A spin glass with unequal bonds on the Cairo pentagonal lattice, repeating every 24 sites

The infinite Cairo pentagonal lattice has sites (0,0), (4,4) of type A and (1,−3), (−3,−1), (3,1), (−1,3) of type B, repeated with periods (8,0) and (0,8), with metric R² = x² + y². Spins σ = ±1 have H = −Σ J σσ′, with bonds on the pairs at R² = 8 and those at 10. The couplings have periods (16,0) and (0,16). A cell's sites are a (1,−3), b (9,−3), c (−3,−1), d (5,−1), e (0,0), f (8,0), g (3,1), h (11,1), i (−1,3), j (7,3), k (4,4), l (12,4), m (1,5), n (9,5), o (−3,7), p (5,7), q (0,8), r (8,8), s (3,9), t (11,9), u (−1,11), v (7,11), w (4,12), x (12,12). Two letters name a bond, which may cross into the next cell. Unless listed, J = 1.

Sample 1: J = −1 on df, rt, tx; J = −2 on jk, jn; J = 2 on lo, vw; J = −3 on ce, qu; J = 3 on aw, bf, bv, ch, dg, ei, fj, gk, mq, oq, ux.
Sample 2: J = −1 on au, ch, dg, il, im, kp, nr, oq, sw, vw; J = −2 on rt; J = 2 on gk, mq; J = −3 on ei; J = 3 on fh, hl, ln, rv, tx.
Sample 3: J = −1 on aw, bv, cx, dw, fj, kp, pr, vw; J = −2 on bf, ce, jn; J = 2 on au, km, oq, ps, qs, rt, tx; J = −3 on fh, il; J = 3 on bx, df, dg, hl, lo, ux.
Sample 4: J = −1 on ae, eg, pr, qu; J = −2 on aw, dg, ln; J = 2 on bf, bv, bx, ch, nr, rv; J = −3 on cx, lo, ps; J = 3 on au, df, ei, im, km, kp, mq.

Bound each sample's ground-state energy per cell, E₀, over all configurations of the infinite lattice.

Per cell, E = −S + 2W, where S is the sum of the strengths |J|, and W is that sum over the broken (positive) terms. A loop with a negative product of J is frustrated: it must break a bond. If such loops are weighted so that those through each term add to at most its strength, their total weight is at most W. Those tried here repeat no letter, and loops must close in the infinite lattice.

Sample 1 has S = 70. Its shortest candidates have 5 terms (aecxu, auqsw, bfdwv, ceilh, fhlnj, lnrto), and the best weights give W ≥ 4. Breaking au, df, il, ln in every cell would pay for these, but gives bfjkgdwv no break. Allowing up to 8, 9, 10, 11, 12 terms (28, 36, 42, 106, 160 candidates) gives 5, 5, 5, 11/2, 6.
The certificate puts weight 1 on auqsw, bfdwv, ceilh, aegkjfbvw, bvrpkjnloqux, ceimqotrnjfh. So E₀ ≥ −70 + 2·6 = −58.
Setting σ = +1 only on b, c, f, h, j, u, v, x breaks au, hl, rt, rv, vw, so W = 6 and E₀ = −58. The shortest loops proved 67% of W. A ground state can break terms with spare strength only at zero density, and here these are aw, bf, ce, ch, cx, dg, ei, fj, gk, km, lo, mq, oq, ps, qu, tx, ux.

Sample 2 has S = 55. Its shortest candidates have 5 terms (aecxu, aegdw, bfdwv, bfhcx, bvrtx, ceilh, dfjkg, iloqm, kmqsp, oquxt), and the best weights give W ≥ 11/2. Breaking bv, dg, km, oq in every cell and ce, ch, cx in 1/2 of the cells would pay for these, but gives egkpsqmi no break. Allowing up to 8, 9 terms (30, 36 candidates) gives 35/6, 6.
The certificate puts weight 1/2 on aegdw, aecxu, bvrtx, bfhcx, bfdwv, ceilh, dfjkg, iloqm, oquxt, auqmkpsw, egkpsqmi, jkmqswvrn. So E₀ ≥ −55 + 2·6 = −43.
Setting σ = +1 only on i, m, p, q, r, s, u, v breaks bv, ch, dg, im, km, ux, so W = 6 and E₀ = −43. The shortest loops proved 92% of W. Strength is spare on ei, fh, fj, gk, hl, jn, ln, lo, nr, ot, pr, rt, rv, tx.

Sample 3 has S = 66. Its shortest candidates have 5 terms (auqsw, bfhcx, bvrtx, dfjkg, fhlnj, iloqm, jkprn, kmqsp), and the best weights give W ≥ 6. Breaking aw, bv, ch, jk, ln, mq in every cell would pay for these, but gives aegdwsqu no break. Allowing up to 8 terms (32 candidates) gives 7.
The certificate puts weight 1 on auqsw, bvrtx, fhlnj, iloqm, jkprn, aechfbxu, bfhliecx. So E₀ ≥ −66 + 2·7 = −52.
Setting σ = +1 only on d, e, f, g, i, j, k, m, v breaks ae, aw, cx, fj, mq, pr, rv, so W = 7 and E₀ = −52. The shortest loops proved 86% of W. Strength is spare on df, dg, dw, eg, gk, hl, il, km, lo, oq, ot, ps, qs, rt, tx, ux, vw.

Sample 4 has S = 69. Its shortest candidates have 5 terms (bfhcx, dfjkg, egkmi, fhlnj, iloqm, jkprn, kmqsp, oquxt), and the best weights give W ≥ 5. Breaking fh, gk, oq, pr, qs in every cell would pay for these, but gives auqmkpsw no break. Allowing up to 8 terms (28 candidates) gives 6.
The certificate puts weight 1 on bfhcx, egkmi, iloqm, jkprn, kmqsp, auqmkpsw. So E₀ ≥ −69 + 2·6 = −57.
Setting σ = −1 only on a, g, h, l, o, p, u, and reversing all spins with each step of (16,0), breaks fh, gk, kp, oq, so W = 6 and E₀ = −57. The shortest loops proved 83% of W.

All this took 0.4 s, with the cell's loops already listed.